A donor at the centre of a square quantum well

An electron between hard walls at z = 0 and 2.5 has H = ½p² − 1/r, with r measured from z = 1.25 on the axis, in effective atomic units. In the continuum, enclose E, the lowest level with L_z = 0 that is even about the midplane, measured from (2/25)π².

Bounds are rounded outwards (lower ones down, upper ones up), with the costs Δ rounded down, and θ and the lowest K up. Percentages come from the printed bounds, and the one after “at most” is rounded up.

With ρ the distance in the plane, 1/r ≤ 1/ρ gives the two-dimensional level n = 1/2, E ≥ −2.

Subband n is sin(nπz/2.5). The next six subbands of even parity, 3, 5, 7, 9, 11 and 13, cost 8, 24, 48, 80, 120 and 168 times (2/25)π² more than the lowest, or at least Δ = 6.31, 18.9, 37.8, 63.1, 94.7 and 132. Hydrogen's ground state gives ⟨1/r⟩ ≤ √(2⟨K⟩) for the whole kinetic energy K. The ratio of that bound to K's excess over the threshold falls as K grows. So in the higher subbands it is greatest at their lowest K, about 7.11, where it's √14.22/6.31 ≤ θ = 0.6. So 0.4Δ is left after the attraction. Let V(ρ) be the elements of 1/r from the lowest subband, with V₁ the diagonal one. Keeping that subband alone, the planar well of depth V₁ bounds E from above. Completing a square with each higher subband's remaining cost gives the deeper well W = V₁ + ΣV²/(0.4Δ), which bounds it from below. The table shows three of the V. Its W sums five, unrounded, and charges the rest of the variance to the sixth Δ.
ρ | 1/ρ | V₁ | V to 3 | V to 5 | V to 7 | variance of 1/r | W | 0.61/ρ + 0.436
0.1 | 10.0 | 3.86 | −2.0 | 1.2 | −0.82 | 6.8 | 5.72 | 6.54
0.2 | 5.00 | 2.82 | −1.1 | 0.49 | −0.26 | 1.6 | 3.35 | 3.49
0.3 | 3.33 | 2.25 | −0.69 | 0.23 | −0.097 | 0.54 | 2.45 | 2.47
0.4 | 2.50 | 1.87 | −0.46 | 0.11 | −0.039 | 0.23 | 1.96 | 1.96
0.6 | 1.67 | 1.40 | −0.23 | 0.025 | −0.0087 | 0.054 | 1.42 | 1.45
0.8 | 1.25 | 1.11 | −0.13 | 0.0033 | −0.0034 | 0.017 | 1.12 | 1.20
1 | 1.00 | 0.923 | −0.078 | −0.0022 | −0.0021 | 0.0061 | 0.925 | 1.05
2 | 0.500 | 0.488 | −0.013 | −0.0017 | −6.0e-4 | 1.7e-4 | 0.488 | 0.741
The last column is proved to exceed W, so E ≥ −0.436 − 0.61²/(2·0.5²) ≥ −1.181. The mean squared separation along z is 6.25·(1/12 − 0.5/π²) ≈ 0.204, so far out V₁ ≈ 1/ρ − 0.102/ρ³.

Fine staircases put V₁'s level between −0.836 and −0.826, so E ≤ −0.826. All the V² add up to the variance of 1/r in the lowest subband, so W's sum can stop after a few terms, with the remainder charged to the next Δ:
terms | next Δ | lower | gap/binding | seconds
0 | 6.31 | −1.187 | 44% | 0.7
1 | 18.9 | −1.029 | 25% | 0.7
2 | 37.8 | −1.008 | 22% | 0.7
3 | 63.1 | −1.001 | 21% | 0.7
5 | 132 | −0.997 | 21% | 0.8
So one subband misses at most 21% of the binding energy, which is taken at the upper bound. The staircases' own error is 5.8% of the last gap.

The one-subband state has ⟨ρ⟩ ≈ 0.962 and ⟨V₁⟩ ≈ 1.28, and ⟨V²⟩/Δ is 0.28/6.31 ≈ 0.044 for 3, 0.087/18.9 ≈ 0.0046 for 5, 0.045/37.8 ≈ 0.0012 for 7, 0.027/63.1 ≈ 4.3e-4 for 9 and 0.018/94.7 ≈ 1.9e-4 for 11 (uncertified).

Scaling the whole geometry, with each E measured from its own subband:
width | θ | lower | upper | gap/binding
0.75 | 0.18 | −1.3022 | −1.2824 | 1.5%
1.5 | 0.36 | −1.0740 | −1.0192 | 5.4%
2 | 0.49 | −1.0068 | −0.9093 | 11%
2.5 | 0.6 | −0.997 | −0.826 | 21%
3 | 0.72 | −1.112 | −0.760 | 46%